Hydrogen in a hard sphere with a cubic field and an electric field

In atomic units and without spin, H = ½p² − 1/r + 0.01(x⁴ + y⁴ + z⁴ − 3x²y² − 3y²z² − 3z²x²) + 0.7z in the continuum ball r < 3, with ψ = 0 at its wall. Enclose E, the lowest level with L_z ≡ 0 mod 4 and odd parity in y. Levels are counted within that sector.

Bounds are rounded outwards (lower ones and floors down, upper ones up). Gaps come from the printed numbers.

Split off U = 0.01(x⁴ + y⁴ + z⁴ − 3x²y² − 3y²z² − 3z²x²) + 0.7z, which is at least −0.54 − 2.1 = −2.64 in the ball. The rest separates, and local energies bound its first levels:
level | orbital (m) | at least | with U = −2.64
1 | 5g (4) | 3.237 | 0.597
2 | 6h (4) | 4.398 | 1.758
3 | 7i (4) | 5.689 | 3.049
4 | 6g (4) | 7.028 | 4.388

Try f = r⁴(3 − r)Y(4, 4), where Y(ℓ, m) are normalized spherical harmonics with Condon–Shortley signs, taken real and going as sin mφ.
  (x⁴ + y⁴ + z⁴ − 3x²y² − 3y²z² − 3z²x²)Y(4, 4) = r⁴[(0.12587)Y(4, 4) − (4√65/143)Y(6, 4) + (5√17017/2431)Y(8, 8) + (0.088048)Y(8, 4)], and ⟨r⁴⟩ = 11583/340.
  zY(4, 4) = r[(√11/11)Y(5, 4)], and ⟨r⟩ = 33/14.
With ⟨½p²⟩ = 13/3 and ⟨1/r⟩ = 13/30, ⟨H⟩ ≈ 13/3 − 13/30 + 0.042882, so E ≤ 3.943, and the variance is 11.24. Temple's bound E ≥ ⟨H⟩ − variance/(ρ − ⟨H⟩) needs a floor ρ under level 2 but above ⟨H⟩, and 1.758 is too low.

To raise it, replace U by sU − 2.64(1 − s), so that every level rises with s. A floor ρ for one level then stays valid at larger s. There, each negative root of (H − ρ)v = μ(H − ρ)²v in a basis gives a floor ρ + 1/μ for one of the levels below (Lehmann). With 184 polynomials, and each s chosen beforehand from their Ritz values:
s | floor used | new floors, from level 1 | seconds, given the matrices
0.5 | 4.388 for level 4 | 1.884, 3.037, 4.333 | 0.01
1 | 4.333 for level 3 | 3.071, 4.279 | 0.009
With ρ = 4.279 as the floor for level 2, the single function f gives E ≥ 3.9429 − 11.24/0.3361 ≥ −30. Four orthogonal functions, each normalized, do better:
function | row of H | row of H² | coefficient
r⁴(3 − r)Y(4, 4) | 3.9429, 2.0344, 0.5020, 0 | 26.786, 53.680, 4.891, 2.564 | 50
r⁴(3 − r)(r − 33/14)Y(4, 4) | 2.0344, 9.4861, 0.1269, 0.4485 | 53.680, 195.607, 4.186, 11.092 | −14
r⁵(3 − r)Y(5, 4) | 0.5020, 0.1269, 5.3582, 2.7828 | 4.891, 4.186, 50.645, 99.114 | −10
r⁵(3 − r)(r − 39/16)Y(5, 4) | 0, 0.4485, 2.7828, 12.2895 | 2.564, 11.092, 99.114, 343.598 | 3
That mixture has ⟨H⟩ ≈ 8843.6811/2805 ≈ 3.1528, ⟨H²⟩ ≈ 28480.566/2805 ≈ 10.153 and variance 0.213, so 2.96 ≤ E ≤ 3.16.

Lehmann's lower bound is Temple's for the best mixture. Here it and Ritz's upper bound use polynomials in r, x, y and z that vanish at the wall, and Δ ≈ 1.21 is the distance to level 2.
degree | functions | Lehmann from 4.279 | Ritz | gap/Δ | seconds, given the matrices
5 | 1 | −30 | 4 | 28 | 0.003
6 | 3 | 2.92 | 3.19 | 0.22 | 0.003
7 | 6 | 3.050 | 3.090 | 0.033 | 0.003
8 | 10 | 3.0653 | 3.0738 | 0.0070 | 0.003
9 | 16 | 3.0681 | 3.0720 | 0.0032 | 0.003
11 | 34 | 3.071440 | 3.071510 | 5.8e-5 | 0.004
13 | 61 | 3.0714987 | 3.0715006 | 1.6e-6 | 0.005
15 | 100 | 3.071500471 | 3.071500502 | 2.6e-8 | 0.008
The first floor, 1.758, is below E itself.

The best function has ⟨x⁴ + y⁴ + z⁴ − 3x²y² − 3y²z² − 3z²x²⟩ ≈ 0.369 (f has 4.29) and ⟨z⟩ ≈ −0.530 (f has 0), and its largest weights are 0.8432 on Y(4, 4), 0.1432 on Y(5, 4), 0.0129 on Y(6, 4), 5.6e-4 on Y(7, 4) and 1.4e-4 on Y(8, 8) (uncertified).

Scaling the applied fields:
factor | steps in s | level 2's floor before | after | lower | upper
0.1 | 1 | 4.134 | 4.393 | 3.23838 | 3.23839
0.3 | 1 | 3.606 | 4.378 | 3.22940 | 3.22941
0.7 | 2 | 2.550 | 4.330 | 3.16365 | 3.16366
1 | 2 | 1.758 | 4.279 | 3.07150 | 3.07151
1.3 | 3 | 0.966 | 4.216 | 2.94384 | 2.94385